Critical couplings of the Gaussian shell of radius 2 in four dimensions, from Birman–Schwinger traces

In the continuum in four dimensions, H = −∇² − g v(r) (ħ = 1, mass ½), with v(r) = e^(−(r − 2)²). Bound states with ℓ = 0 appear at couplings g₁ < g₂ < …. Bound the first two from the sums Tₙ = Σⱼ gⱼ⁻ⁿ, then repeat for ℓ = 1 and for ℓ = 2.

Bounds are rounded outwards (lower ones down, upper ones up). Percentages come from the printed numbers.

At zero energy the radial function is f, with f″ + 3f′/r = −g v f and f(0) = 1. It decays when the Jost function D(g) = f(∞) vanishes. Expanding f = Σ(−g)ⁿfₙ gives f₀ = 1 and fₙ₊₁(r) = ∫₀^r s v(s) [1 − (s/r)²] fₙ(s) ds/2, and these nested integrals were enclosed with piecewise Taylor polynomials in 0.3 s. With D = Σ(−g)ⁿdₙ:

d₁ = ∫ r v dr/2 ≈ 1.772887
d₂ ≈ 0.6921053, d₃ ≈ 0.1165678, d₄ ≈ 0.01091915, d₅ ≈ 0.0006511721

Decimals are shown rounded, and later steps use unrounded values. D is the determinant Π(1 − g/gⱼ) of a positive kernel, so T₁ = d₁, T₂ = d₁T₁ − 2d₂, and so on by Newton's identities:

T₂ ≈ 3.14312912 − 1.38421057 ≈ 1.75891855
T₃ ≈ 3.11836422 − 1.22702462 + 0.349703440 ≈ 2.24104304
T₄ ≈ 3.97311659 − 1.21735682 + 0.206661587 − 0.0436765832 ≈ 2.91874477
T₅ ≈ 3.81249832

Positivity means Tₙ^(−1/n) < g₁ < Tₙ₋₁/Tₙ. By Bonferroni's inequalities, the first zero of D cut off at order n is a lower bound for odd n and an upper one for even n. A validated node count gives 0.76518426 < g₁ < 0.76518427, and brackets give each printed bound's relative error, from the middle of that interval.

n | Tₙ^(−1/n) | Tₙ₋₁/Tₙ | zero at order n
1 | 0.564 (26%) | none | 0.564 (26%)
2 | 0.754 (1.5%) | 1.008 (32%) | 0.839 (9.6%)
3 | 0.7641 (0.14%) | 0.785 (2.6%) | 0.7612 (0.52%)
4 | 0.76506 (0.016%) | 0.7679 (0.35%) | 0.76537 (0.024%)
5 | 0.765170 (0.0019%) | 0.76558 (0.052%) | 0.7651784 (0.00077%)

Four traces also define a 2×2 Ritz problem, (T₁ − gT₂)(T₃ − gT₄) = (T₂ − gT₃)², or g² − 11.05046g + 7.882029 = 0. Its roots G₁ ≈ 0.76643 and G₂ ≈ 10.284 give g₁ ≤ 0.7665, 2.1 times closer than T₃/T₄, and g₂ ≤ 10.29. Taking G₂⁻⁴ ≈ 0.0000894 out of T₄ raises that trace's bound from 0.7650696 to g₁ ≥ 0.7650755, which removes 5.1% of its error. Taking G₁⁻² ≈ 1.7024 out of T₂ gives g₂ ≥ 4.20, which is 15% below the node count's g₂ ≈ 4.9221.

For ℓ = 1, the kernel is [1 − (s/r)⁴]/4:
d₁ = ∫ r v dr/4 ≈ 0.8864436
d₂ ≈ 0.2457899, d₃ ≈ 0.03302661, d₄ ≈ 0.002614083
T₂ ≈ 0.7857823 − 0.4915798 ≈ 0.2942025
T₃ ≈ 0.26079393 − 0.21787887 + 0.09907983 ≈ 0.1419949
T₄ ≈ 0.125870466 − 0.072312001 + 0.029276229 − 0.010456333 ≈ 0.07237836
Then g² − 19.78536g + 34.75097 = 0, so 1.9280 ≤ g₁ ≤ 1.949 and, from T₂, 5.70 ≤ g₂ ≤ 17.9.

For ℓ = 2, the kernel is [1 − (s/r)⁶]/6:
d₁ = ∫ r v dr/6 ≈ 0.5909624
d₂ ≈ 0.1262839, d₃ ≈ 0.01403697, d₄ ≈ 0.0009578196
T₂ ≈ 0.34923657 − 0.25256784 ≈ 0.09666873
T₃ ≈ 0.057127585 − 0.074629050 + 0.042110920 ≈ 0.02460946
T₄ ≈ 0.014543263 − 0.012207706 + 0.008295324 − 0.003831279 ≈ 0.006799602
Then g² − 31.71885g + 100.5816 = 0, so 3.482 ≤ g₁ ≤ 3.574 and, from T₂, 7.37 ≤ g₂ ≤ 28.2.

In these two cases node counts give g₁ ≈ 1.9306 and 3.4973, and g₂ ≈ 7.1769 and 9.8224, so g₂/g₁ goes from 6.43 to 3.72 and 2.81. Bargmann's 1/T₁ now falls short of g₁ by 42% and 52%, and T₂^(−1/2) by 4.5% and 8.0%. Since 3.574 < 4.20, the first ℓ = 2 level binds before the second ℓ = 0 level.